Quantum Max Cut on a 5-regular graph with 8 vertices and 20 edges, with weights

On 8 qubits, hᵢⱼ = (1 − SWAPᵢⱼ)/2 projects on a singlet. Bound the top eigenvalue λ of Σ w hᵢⱼ over the 20 edges:
w = 3 on 1–2, 1–4, 1–6, 2–3, 2–5, 2–7, 2–8, 3–4, 3–6, 4–5, 4–7, 4–8, 5–6, 6–7, 6–8
w = 1 on 1–3, 1–8, 3–5, 5–7, 7–8

Bounds are rounded outwards (lower ones down, upper ones up). Percentages come from the printed bounds, and the share of λ that the cut achieves is rounded down.

Any state's score bounds λ from below. A maximum cut, {1,3,5,7,8} | {2,4,6}, misses 1–3, 1–8, 3–5, 5–7, 7–8, and scores 45/2 as a product state. Singlets on the matching 1–3, 2–7, 4–5, 6–8 leave 1/4 on the other edges, and score 10 + 40/4 = 20.

From above, a star of d edges has Σh ≤ (d+1)/2, so the positive parts of 2⟨h⟩ − 1 form a fractional matching. Its dual, yᵢ + yⱼ ≥ w with y = 5/2 on {2,4,6} and 1/2 on {1,3,5,7,8}, gives λ ≤ (50 + 10)/2 = 30.

Squares of Hermitian operators are nonnegative, and expand by h² = h and {hᵢⱼ, hᵢₖ} = (hᵢⱼ + hᵢₖ − hⱼₖ)/2. Images are under the 60 symmetries generated by (4 6), (3 8)(5 7), (2 4) and (1 3)(5 8).
  (3 − (h₁₂ + h₂₃ + h₂₅ + h₂₇ + h₂₈))² = 9 − 3(h₁₂ + h₂₃ + h₂₅ + h₂₇ + h₂₈) − 0.5(h₁₃ + h₁₅ + h₁₇ + h₁₈ + h₃₅ + h₃₇ + h₃₈ + h₅₇ + h₅₈ + h₇₈), weight 1, 3 images
The weighted sum is ≥ 0, with constant 3×9 = 27. Dropping non-edges, each coefficient of −h should reach w:
  15 edges like 1–2: 3
  1–3, 1–8, 3–5, 5–7, 7–8: 3×0.5 = 1.5
So λ ≤ 27.

An eigenstate of total spin 1 attains this, so λ = 27 exactly, and the stars are 11% off. At level k of a hierarchy, a semidefinite program finds the best sum of squares of degree-k polynomials in Paulis or swaps:
  Pauli level 1 (4 moments): λ ≤ 42.5001, 57% off
  swap level 1 (16 moments): λ ≤ 27.0001, <0.001% off

Total spin 4 scores 0. For each lower total spin S, the top eigenvalue, and its bound from swap level 1 with ⟨hS²⟩ = S(S+1)⟨h⟩ imposed:
  S = 3, irrep [7,1], dimension 8 − 1 = 7: 12; bound 12.001
  S = 2, irrep [6,2], dimension 28 − 8 = 20: 21; bound 21.001
  S = 1, irrep [5,3], dimension 56 − 28 = 28: 27; bound 27.001
  S = 0, irrep [4,4], dimension 70 − 56 = 14: x/2 ≈ 24.309, where x² − 95x + 2255 = 0; bound 24.310
Only S = 1 has a bound reaching λ.

By the printed squares alone, the cut achieves 22.5/27 ≥ 83.3% of λ.